Handy–Bessis bounds for the well x⁸ − x⁶ − 0.5x

A particle on the whole line has H = ½p² + V, with V = x⁸ − x⁶ − 0.5x and ħ = m = 1. Bound the lowest level, E₀.

Bounds, including derived ones, are rounded outwards (lower ones down, upper ones up). Widths come from the printed numbers.

The lowest state has no node, so μₜ = ∫xᵗψ dx are the moments of a positive measure. For a test function h, (H − E)h = R with
  R = −0.5h″ + (x⁸ − x⁶ − 0.5x − E)h.
At E = E₀, ∫Rψ dx = 0. Taking h = xᵗ gives
  μₜ₊₈ − μₜ₊₆ − 0.5μₜ₊₁ − Eμₜ − 0.5t(t − 1)μₜ₋₂ = 0
With μ₀ = 1, in terms of E, μ₁, μ₂, μ₃, μ₄, μ₆ and μ₇,
  μ₈ = E + 0.5μ₁ + μ₆
  μ₉ = Eμ₁ + 0.5μ₂ + μ₇
  μ₁₀ = 1 + E + 0.5μ₁ + Eμ₂ + 0.5μ₃ + μ₆
  μ₁₁ = 3μ₁ + Eμ₁ + 0.5μ₂ + Eμ₃ + 0.5μ₄ + μ₇

Their Hankel matrix must be positive. For instance,
  μ₆μ₈ − μ₇² = Eμ₆ + 0.5μ₁μ₆ + μ₆² − μ₇² ≥ 0
Where that fails, some h has R > 0, which the integral above forbids at E₀. At E = −0.2,
  h = x⁴ − 2x³ − 6x² + 5x + 18
  h″ = 12x² − 12x − 12
  R = x¹² − 2x¹¹ − 7x¹⁰ + 7x⁹ + 24x⁸ − 5x⁷ − 18x⁶ − 0.5x⁵ + 1.2x⁴ + 2.6x³ − 9.7x² − 2x + 9.6
R is positive, with minimum 0.54 at x ≈ 0.930. As h > 0 too, the local energy E + R/h exceeds E, and E₀ > −0.2 (Barta).
At E = 0.9,
  h = x⁶ − 10x⁴ + 2x³ + 40x² − 3x − 49
  h″ = 30x⁴ − 120x² + 12x + 80
  R = x¹⁴ − 11x¹² + 2x¹¹ + 50x¹⁰ − 5x⁹ − 89x⁸ + 2.5x⁷ + 48.1x⁶ + 5x⁵ − 7x⁴ − 21.8x³ + 25.5x² + 21.2x + 4.1
R is positive, with minimum 0.58 at x ≈ −0.305. Here h changes sign at x ≈ −1.53 and 1.40. Kept only where h < 0, so that hR < 0, the test function is a trial state of energy below E, so E₀ < 0.9.
The table has the best bounds found as more moments are used, each with an exactly checked h. Diagonalization guides the search for E. The interval's width is relative to the first excitation energy, E₁ − E₀ ≈ 1.68.

moments up to | matrix size | E₀ | width | seconds
x⁸ | 5 | ≥ −0.56 | — | 0.02
x¹⁰ | 6 | ≥ −0.56 | — | 0.03
x¹² | 7 | ≥ −0.12 | — | 0.03
x¹⁴ | 8 | [0.39, 0.78] | 0.23 | 0.04
x¹⁶ | 9 | [0.41, 0.60] | 0.11 | 0.05
x²⁰ | 11 | [0.461, 0.514] | 0.032 | 0.08
x²⁴ | 13 | [0.484, 0.4947] | 0.0064 | 0.1
x²⁸ | 15 | [0.4901, 0.4920] | 0.0011 | 0.1
x³² | 17 | [0.49040, 0.49078] | 2.3×10⁻⁴ | 0.2
x⁴⁰ | 21 | [0.490679, 0.4906919] | 7.7×10⁻⁶ | 0.3

Any positive factor may multiply both the measure and the test function, which changes the recursion. With moments up to x¹⁶, and factors scaled to the diagonalized state's size:

factor | E₀ | width
exp(−0.3x²) | [0.43, 0.63] | 0.12
exp(−0.8x²) | [0.41, 0.62] | 0.13
exp(−2x²) | [0.37, 0.56] | 0.11
exp(−0.2x⁴) | [0.461, 0.60] | 0.083
exp(−0.5x⁴) | [0.471, 0.532] | 0.036
exp(−1.3x⁴) | ≤ 0.81 | —

With the factor exp(−0.5x⁴),
  R = −0.5h″ + 2x³h′ + (x⁸ − 3x⁶ + 3x² − 0.5x − E)h
  μₜ₊₈ − 3μₜ₊₆ + (2t + 3)μₜ₊₂ − 0.5μₜ₊₁ − Eμₜ − 0.5t(t − 1)μₜ₋₂ = 0
At E = 0.46,
  h = x⁸ − x⁷ − 7x⁶ + 5x⁵ + 21x⁴ − 7.8x³ − 20.4x² + 13.3x + 43
  h′ = 8x⁷ − 7x⁶ − 42x⁵ + 25x⁴ + 84x³ − 23.4x² − 40.8x + 13.3
  h″ = 56x⁶ − 42x⁵ − 210x⁴ + 100x³ + 252x² − 46.8x − 40.8
  R = x¹⁶ − x¹⁵ − 10x¹⁴ + 8x¹³ + 42x¹² − 22.8x¹¹ − 64.4x¹⁰ + 19.2x⁹ − 0.76x⁸ + 29.06x⁷ + 74.72x⁶ − 62x⁵ − 43.56x⁴ + 30.288x³ + 5.734x² − 4.218x + 0.62
R is positive, with minimum 0.082 at x ≈ −0.603. Also h > 0, so E₀ > 0.46.
At E = 0.55,
  h = x⁸ + 20x⁷ + 200x⁶ − 200x⁵ − 700x⁴ + 300x³ + 797x² − 600x − 1590
  h′ = 8x⁷ + 140x⁶ + 1200x⁵ − 1000x⁴ − 2800x³ + 900x² + 1594x − 600
  h″ = 56x⁶ + 840x⁵ + 6000x⁴ − 4000x³ − 8400x² + 1800x + 1594
  R = x¹⁶ + 20x¹⁵ + 197x¹⁴ − 260x¹³ − 1300x¹² + 900x¹¹ + 2916x¹⁰ − 1160.5x⁹ − 991.55x⁸ − 911x⁷ − 2968x⁶ + 2740x⁵ + 2814x⁴ − 1563.5x³ − 708.35x² + 225x + 77.5
R is positive, with minimum 1.5 at x ≈ −0.331. Here h changes sign at x ≈ −1.49 and 1.94, so E₀ < 0.55.

moments up to | E₀ with this factor | width | seconds
x⁸ | ≥ −2.78 | — | 0.02
x¹⁰ | [−0.21, 1.30] | 0.90 | 0.03
x¹² | [0.32, 1.14] | 0.49 | 0.03
x¹⁴ | [0.33, 0.56] | 0.14 | 0.03
x¹⁶ | [0.471, 0.532] | 0.036 | 0.06
x²⁰ | [0.4887, 0.4953] | 0.0039 | 0.07
x²⁴ | [0.49062, 0.49085] | 1.4×10⁻⁴ | 0.1
x²⁸ | [0.490658, 0.490697] | 2.3×10⁻⁵ | 0.2
x³² | [0.4906880, 0.4906901] | 1.3×10⁻⁶ | 0.2
x⁴⁰ | [0.49068923, 0.49068925] | 1.2×10⁻⁸ | 0.4

Let E* be the lowest level for V = x⁸ − 0.5x⁶ − 0.5x. With test functions exp(−0.5x⁴) h,
  R = −0.5h″ + 2x³h′ + (x⁸ − 2.5x⁶ + 3x² − 0.5x − E)h
  μₜ₊₈ − 2.5μₜ₊₆ + (2t + 3)μₜ₊₂ − 0.5μₜ₊₁ − Eμₜ − 0.5t(t − 1)μₜ₋₂ = 0
  μ₈ = E + 0.5μ₁ − 3μ₂ + 2.5μ₆
  μ₉ = Eμ₁ + 0.5μ₂ − 5μ₃ + 2.5μ₇
  μ₁₀ = 1 + 2.5E + 1.25μ₁ − 7.5μ₂ + Eμ₂ + 0.5μ₃ − 7μ₄ + 6.25μ₆
At E = 0.3,
  h = x⁴ − 2x² + 0.6x + 5
  h′ = 4x³ − 4x + 0.6
  h″ = 12x² − 4
  R = x¹² − 4.5x¹⁰ + 0.6x⁹ + 10x⁸ − 1.5x⁷ − 1.5x⁶ − 0.5x⁵ − 14.3x⁴ + 4x³ + 9.3x² − 2.68x + 0.5
R is positive, with minimum 0.31 at x ≈ 0.140. Also h > 0, so E* > 0.3.
At E = 0.7,
  h = x⁶ − 0.5x⁵ − 3x⁴ + 1.2x³ + 4x² − 2.2x − 6.2
  h′ = 6x⁵ − 2.5x⁴ − 12x³ + 3.6x² + 8x − 2.2
  h″ = 30x⁴ − 10x³ − 36x² + 7.2x + 8
  R = x¹⁴ − 0.5x¹³ − 5.5x¹² + 2.45x¹¹ + 11.5x¹⁰ − 5.2x⁹ − 1.2x⁸ − 1.5x⁷ − 17.95x⁶ + 12.65x⁵ + 14.5x⁴ − 8.84x³ − 2.3x² + 1.04x + 0.34
R is positive, with minimum 0.11 at x ≈ −0.248. Here h changes sign at x ≈ −1.39 and 1.72, so E* < 0.7.
Moments up to x⁴⁰ put E* in [0.59652068, 0.59652070], and E* − E₀ in [0.10583143, 0.10583147].